Proving Temple's hypothesis for ¹A₁, ³A₁ and ³B₂ in BHe₂⁷⁺ (isosceles triangle with apex angle 90°, R = 1.5 bohr)

Two electrons move in the continuum around fixed nuclei: He(1) and He(2) are each a distance R from B, at an angle of 90°, where R = 1.5. In atomic units Ĥ = h₁ + h₂ + 1/r₁₂, with h = −∇²/2 − 2/r_He(1) − 5/r_B − 2/r_He(2). Energies omit the nuclear repulsion, 2·10/1.5 + 4/2.121 ≈ 15.219. The point group is C2v, with He(1) at (0, 1.06, −0.59), B at (0, 0, 0.47) and He(2) at (0, −1.06, −0.59). In each of the sectors ¹A₁ (totally symmetric), ³A₁ and ³B₂ (transforming like y), the levels are E₀ ≤ E₁ ≤ …, with each multiplet counted once. How much repulsion must a bound on E₁ keep for Temple's inequality to bound E₀?

Bounds are rounded outwards (lower ones and ρ down, upper ones up). Gaps and widths come from the printed numbers, and the gaps are rounded up.

For a normalized ψ of K symmetrized correlated Gaussians, λ = ⟨Ĥ⟩ is an upper bound and r = (Ĥ − λ)ψ is the residual. If λ < ρ ≤ E₁, then (Ĥ − E₀)(Ĥ − ρ) ≥ 0, which gives Temple's E₀ ≥ λ − ‖r‖²/(ρ − λ). Even with half its kinetic energy, h is certified to stay above −32. So with T the electrons' kinetic energy and any s > 0, Ĥ + c ≥ (T + s)/2 for c = 64 + s/2. Dividing the product by Ĥ + c discounts the residual's short wavelengths, and gives the weighted bound E₀ ≥ λ − μ(ρ + c)/(ρ − λ) for a certified μ ≥ 2⟨r|(T + s)⁻¹|r⟩. Both norms are rounded up far enough to cover the rounding of λ.

The states of h below −1.96 are counted by the eigenvalues above 1 of its Birman–Schwinger kernel. Expanding that in 1950 Sturmians, with a bound on the rest, shows that eigenvalue number 29 is at most 0.978, so there are only 28: 12×a₁ + 7×b₂ + 6×b₁ + 3×a₂. Gaussian orbitals |i⟩ approximate those, and b₁ + 4×a₁ + 2×b₂ more, marked °, allow for correlation. Bounds on their residuals prove h ≥ Σ eᵢ|i⟩⟨i| − 1.96(1 − P), where P projects on all 35. These are the main ones used below, with their radius about the centre of charge, their mean inverse distance from each kind of centre (which shows where they sit) and their e:

orbital | √⟨r²⟩ | ⟨1/r_He(1)⟩ | ⟨1/r_B⟩ | e
1a₁ | 0.578 | 0.67 | 5.00 | −15.181
2a₁ | 1.05 | 1.13 | 1.07 | −6.891
1b₂ | 1.17 | 1.16 | 0.97 | −6.489
3a₁ | 1.3 | 0.58 | 1.31 | −5.217
2b₂ | 1.3 | 0.96 | 1.10 | −4.897
4a₁ | 1.4 | 1.03 | 1.09 | −4.567
5a₁ | 1.5 | 0.74 | 0.73 | −3.964
6a₁ | 1.9 | 0.56 | 0.67 | −3.388
3b₂ | 2.1 | 0.57 | 0.65 | −3.292
7a₁ | 2.2 | 0.58 | 0.60 | −2.884
8a₁ | 2.4 | 0.44 | 0.65 | −2.754
4b₂ | 2.1 | 0.63 | 0.56 | −2.705
9a₁ | 2.5 | 0.50 | 0.56 | −2.424
6b₂ | 2.3 | 0.52 | 0.53 | −2.422
13a₁° | 1.8 | 1.03 | 1.49 | −1.273
8b₂° | 1.7 | 1.61 | 1.18 | −0.770
9b₂° | 1.3 | 1.34 | 1.77 | −0.455
16a₁° | 1.3 | 0.77 | 4.35 | −0.139

Without repulsion a configuration has its bare energy, the sum of its e. A state with an electron outside P is only known to lie above −15.181 − 1.96 = −17.141, a ceiling on every bound from these orbitals. Bazley's projection restores part of the repulsion: by Cauchy–Schwarz, 1/r₁₂ is at least the operator that is (Q r₁₂ Q)⁻¹ on a set Q of configurations and 0 elsewhere, so that replacement lowers every level. A bound is set either by an eigenvalue of the matrix inside Q or by something left outside. Q starts from the lowest two configurations. Each later step adds the lowest one outside if that holds the bound down, and otherwise the one that gains most at that step. The first few give a certificate: with their bare energies D on a diagonal and a rounded matrix M ≥ Q r₁₂ Q, completing squares in D + M⁻¹ − x leaves as many negative ones as there are eigenvalues below x. That is done with the exact M⁻¹ and shown rounded, without terms under 0.0005, and rounding M and x can leave it a little below the table's row for the same configurations. The conclusions use each table's last row, and not these short certificates. Each table also shows how far below λ the two bounds on E₀ fall with that ρ, rounded up.

¹A₁ has 16·17/2 (a₁⊗a₁) + 9·10/2 (b₂⊗b₂) + 7·8/2 (b₁⊗b₁) + 3·4/2 (a₂⊗a₂) = 215 configurations. With K = 128 (9.6 s), λ = −27.3813959, ‖r‖² = 2.82, s = 20, c = 74 and μ = 1.93×10⁻⁶.

added to Q | its bare energy | ρ set by | ρ | ρ − λ | Temple gap | weighted gap
nothing |  | 1a₁ 2a₁ | −22.072 | 5.3093959 | 0.532 | 0.0000189
(1a₁)² | −15.181 − 15.181 = −30.362 | 1a₁ 2a₁ | −22.072 | 5.3093959 | 0.532 | 0.0000189
1a₁ 2a₁ | −15.181 − 6.891 = −22.072 | Q's matrix | −21.246 | 6.1353959 | 0.460 | 0.0000166
1a₁ 4a₁ | −15.181 − 4.567 = −19.748 | Q's matrix | −21.204 | 6.1773959 | 0.457 | 0.0000165
1a₁ 16a₁° | −15.181 − 0.139 = −15.320 | Q's matrix | −21.190 | 6.1913959 | 0.456 | 0.0000165
1a₁ 6a₁ | −15.181 − 3.388 = −18.569 | Q's matrix | −21.180 | 6.2013959 | 0.455 | 0.0000165
1a₁ 9a₁ | −15.181 − 2.424 = −17.605 | Q's matrix | −21.169 | 6.2123959 | 0.454 | 0.0000165
all 215 |  | Q's matrix | −21.126 | 6.2553959 | 0.451 | 0.0000164

Dropping the repulsion already gives ρ > λ. For the first three, with x = −21.206:

rows of M | rows of M⁻¹, to four decimals | diagonal of D + M⁻¹ − x
0.439  −0.084  −0.081 | 2.3515  0.2089  0.1820 | −6.8045
−0.084  1.233  −0.330 | 0.2089  0.8832  0.2164 | 0.0172
−0.081  −0.330  1.425 | 0.1820  0.2164  0.7622 | 2.2202

The quadratic form is about −6.805(v₁ − 0.031v₂ − 0.027v₃)² + 2.225(v₃ + 0.100v₂)² + 0.0014v₂². Outside Q nothing is below 1a₁ 3a₁ at −20.398, so E₁ ≥ −21.206, against the table's −21.204.

³A₁ has 16·15/2 (a₁⊗a₁) + 9·8/2 (b₂⊗b₂) + 7·6/2 (b₁⊗b₁) + 3·2/2 (a₂⊗a₂) = 180 configurations. With K = 256 (34 s), λ = −21.174975, ‖r‖² = 2.17, s = 20, c = 74 and μ = 7.10×10⁻⁶.

added to Q | its bare energy | ρ set by | ρ | ρ − λ | Temple gap | weighted gap
nothing |  | 1a₁ 3a₁ | −20.398 | 0.776975 | 2.80 | 0.000490
1a₁ 2a₁ | −15.181 − 6.891 = −22.072 | 1a₁ 3a₁ | −20.398 | 0.776975 | 2.80 | 0.000490
1a₁ 3a₁ | −15.181 − 5.217 = −20.398 | 1a₁ 4a₁ | −19.748 | 1.426975 | 1.53 | 0.000270
1a₁ 4a₁ | −15.181 − 4.567 = −19.748 | Q's matrix | −19.475 | 1.699975 | 1.28 | 0.000228
1a₁ 8a₁ | −15.181 − 2.754 = −17.935 | Q's matrix | −19.455 | 1.719975 | 1.27 | 0.000226
1a₁ 13a₁° | −15.181 − 1.273 = −16.454 | Q's matrix | −19.444 | 1.730975 | 1.26 | 0.000224
1a₁ 7a₁ | −15.181 − 2.884 = −18.065 | Q's matrix | −19.432 | 1.742975 | 1.25 | 0.000223
all 180 |  | Q's matrix | −19.373 | 1.801975 | 1.21 | 0.000216

Dropping the repulsion already gives ρ > λ. For the first three, with x = −19.476:

rows of M | rows of M⁻¹, to four decimals | diagonal of D + M⁻¹ − x
1.260  −0.117  −0.308 | 0.8452  0.0856  0.1786 | −1.7508
−0.117  1.099  0.027 | 0.0856  0.9190  0.0011 | −0.0030
−0.308  0.027  1.445 | 0.1786  0.0011  0.7301 | 0.4581

The quadratic form is about −1.751(v₁ − 0.049v₂ − 0.102v₃)² + 0.476(v₃ + 0.021v₂)² + 0.0010v₂². Outside Q nothing is below 1a₁ 5a₁ at −19.145, so E₁ ≥ −19.476, against the table's −19.475.

³B₂ has 16·9 (a₁⊗b₂) + 7·3 (b₁⊗a₂) = 165 configurations. With K = 256 (33 s), λ = −20.794175, ‖r‖² = 1.96, s = 20, c = 74 and μ = 5.22×10⁻⁶.

added to Q | its bare energy | ρ set by | ρ | ρ − λ | Temple gap | weighted gap
nothing |  | 1a₁ 2b₂ | −20.078 | 0.716175 | 2.74 | 0.000394
1a₁ 1b₂ | −15.181 − 6.489 = −21.670 | 1a₁ 2b₂ | −20.078 | 0.716175 | 2.74 | 0.000394
1a₁ 2b₂ | −15.181 − 4.897 = −20.078 | Q's matrix | −19.226 | 1.568175 | 1.25 | 0.000183
1a₁ 4b₂ | −15.181 − 2.705 = −17.886 | Q's matrix | −19.212 | 1.582175 | 1.24 | 0.000181
1a₁ 9b₂° | −15.181 − 0.455 = −15.636 | Q's matrix | −19.201 | 1.593175 | 1.24 | 0.000180
1a₁ 8b₂° | −15.181 − 0.770 = −15.951 | Q's matrix | −19.188 | 1.606175 | 1.23 | 0.000179
1a₁ 6b₂ | −15.181 − 2.422 = −17.603 | Q's matrix | −19.173 | 1.621175 | 1.21 | 0.000177
all 165 |  | Q's matrix | −19.128 | 1.666175 | 1.18 | 0.000172

Dropping the repulsion already gives ρ > λ. For the first three, with x = −19.213:

rows of M | rows of M⁻¹, to four decimals | diagonal of D + M⁻¹ − x
1.288  −0.316  0.046 | 0.8262  0.2041  0.0070 | −1.6308
−0.316  1.288  −0.262 | 0.2041  0.8459  0.0954 | −0.0191
0.046  −0.262  2.225 | 0.0070  0.0954  0.4605 | 1.7875

The quadratic form is about 1.788(v₃ + 0.004v₁ + 0.053v₂)² − 1.631(v₁ − 0.125v₂)² + 0.0012v₂². Outside Q nothing is below 1a₁ 3b₂ at −18.473, so E₁ ≥ −19.213, against the table's −19.212.

Below, E₀ is enclosed by λ and the smallest gap. Separate Ritz calculations bound E₁ from above. The width of E₀'s enclosure is given relative to the ionization energy (the ion's ground energy, from a separate trial function, less this level's upper bound: −15.173 + 27.381 = 12.208 for ¹A₁, −15.173 + 21.174 = 6.001 for ³A₁, −15.173 + 20.794 = 5.621 for ³B₂).

sector | leading configurations of E₀ → E₁ (uncertified) | E₀ | width | E₁ | E₁ − E₀
¹A₁ | (1a₁)² (98%) → 1a₁ 2a₁ (96%) | [−27.3814123, −27.3813959] | 0.00013% | [−21.126, −21.073] | [6.255, 6.309]
³A₁ | 1a₁ 2a₁ (98%) → 1a₁ 3a₁ (96%) | [−21.175191, −21.174975] | 0.0036% | [−19.373, −19.336] | [1.801, 1.840]
³B₂ | 1a₁ 1b₂ (97%) → 1a₁ 2b₂ (95%) | [−20.794347, −20.794175] | 0.0031% | [−19.128, −19.072] | [1.666, 1.723]

The second Ritz value of ψ's Gaussians, −21.019 in ¹A₁ and −19.327 in ³A₁, is above E₁ and would be a false ρ. The lowest triplet is ³A₁, as the same methods give ³B₂ ≥ −20.794347, ³B₁ ≥ −19.721 and ³A₂ ≥ −18.199.